An exciton in one subband of a thick well

The attraction v is the mean of 1/√(r² + z²) over a Gaussian separation z with standard deviation w = 0.25. In excitonic units the relative motion in the continuum plane has H = −½∇² + V, with V = −v. Enclose E, the second level with angular momentum m = 0.

Bounds are rounded outwards (lower ones down, upper ones up), and coefficients so as to lower each tangent and raise the parabola. Gaps and percentages come from the printed numbers.

Near 0, v ≈ 3.192 ln(0.5298/r), and far out v ≈ 1/r − 0.03125/r³. Since V ≥ −1/r, the Coulomb level with one node, n = 3/2, gives E ≥ −1²/(2·1.5²) = −2/9. V is convex in 1/r, so it lies above its tangent at r = 2.3, −0.0049 − 0.9831/r. Hence E ≥ −0.0049 − 0.9831²/(2·1.5²) ≥ −0.2197. V is concave in r², so it lies below the parabola −0.1665 + 0.0006851r² that touches at r = 9. Its frequency is ω = √0.0013702, so E ≤ −0.1665 + 3ω ≤ −0.0554.

Some values, each from the unrounded v:
r | r·v | V | tangent | parabola
0.1 | 0.554 | −5.54 | −9.84 | −0.166
0.4 | 0.881 | −2.20 | −2.46 | −0.166
1 | 0.972 | −0.972 | −0.988 | −0.166
2 | 0.992 | −0.496 | −0.496 | −0.164
3 | 0.997 | −0.332 | −0.333 | −0.160
4 | 0.998 | −0.250 | −0.251 | −0.156
6 | 0.999 | −0.167 | −0.169 | −0.142
10 | 1.00 | −0.100 | −0.103 | −0.0980
20 | 1.00 | −0.0500 | −0.0541 | 0.108

Temple's E ≥ ⟨H⟩ − variance/(ρ − ⟨H⟩) needs a floor ρ under all but two levels of m = 0. The tangent at r = 6.4, with n = 5/2, gives −0.0003 − 0.9978²/(2·2.5²) ≥ −0.08. That is used as ρ.

Lehmann's and Ritz's bounds from (1 + αr)exp(−αr), with a geometric sequence of α chosen afresh in each row. The moments (uncertified) are Ritz's, and the variance is that of the mixture with the highest Temple bound. Gaps are relative to the binding at the best upper bound.
functions | first α | ratio | ⟨r⟩ | ⟨v⟩ | variance | lower | upper | gap/binding | seconds, given the α
2 | 0.28 | 3 | 7.40 | 0.176 | 0.0064 | −0.25 | −0.13 | 0.67 | 0.03
3 | 0.46 | 3 | 4.49 | 0.326 | 0.0025 | −0.203 | −0.177 | 0.15 | 0.02
4 | 0.4 | 3 | 5.08 | 0.286 | 9.4e-4 | −0.1835 | −0.1736 | 0.056 | 0.03
6 | 0.5 | 2 | 4.47 | 0.325 | 2.1e-4 | −0.1797 | −0.1776 | 0.012 | 0.04
9 | 0.5 | 2 | 4.47 | 0.325 | 5.8e-5 | −0.17817 | −0.17770 | 0.0026 | 0.06
13 | 0.6 | 1.5 | 4.31 | 0.332 | 1.0e-5 | −0.178058 | −0.177982 | 4.3e-4 | 0.07
18 | 0.4 | 1.5 | 4.33 | 0.332 | 1.3e-6 | −0.1780002 | −0.1779947 | 3.1e-5 | 0.09

So −0.1780002 ≤ E ≤ −0.1779947. Half of the variance comes from r < 1.5 with two functions, and from r < 12 with 18. Relative to the binding energy, the earlier lower bounds fall short of the best upper one by 25% (Coulomb) and 23% (tangent).

Varying w:
w | tangent | parabola | lower | upper
0.0875 | −0.2221 | −0.0554 | −0.19902 | −0.19890
0.175 | −0.221 | −0.0555 | −0.18620 | −0.18610
0.25 | −0.2197 | −0.0554 | −0.17801 | −0.17799
0.35 | −0.2175 | −0.0554 | −0.16949 | −0.16943
0.7 | −0.2066 | −0.0551 | −0.14918 | −0.14916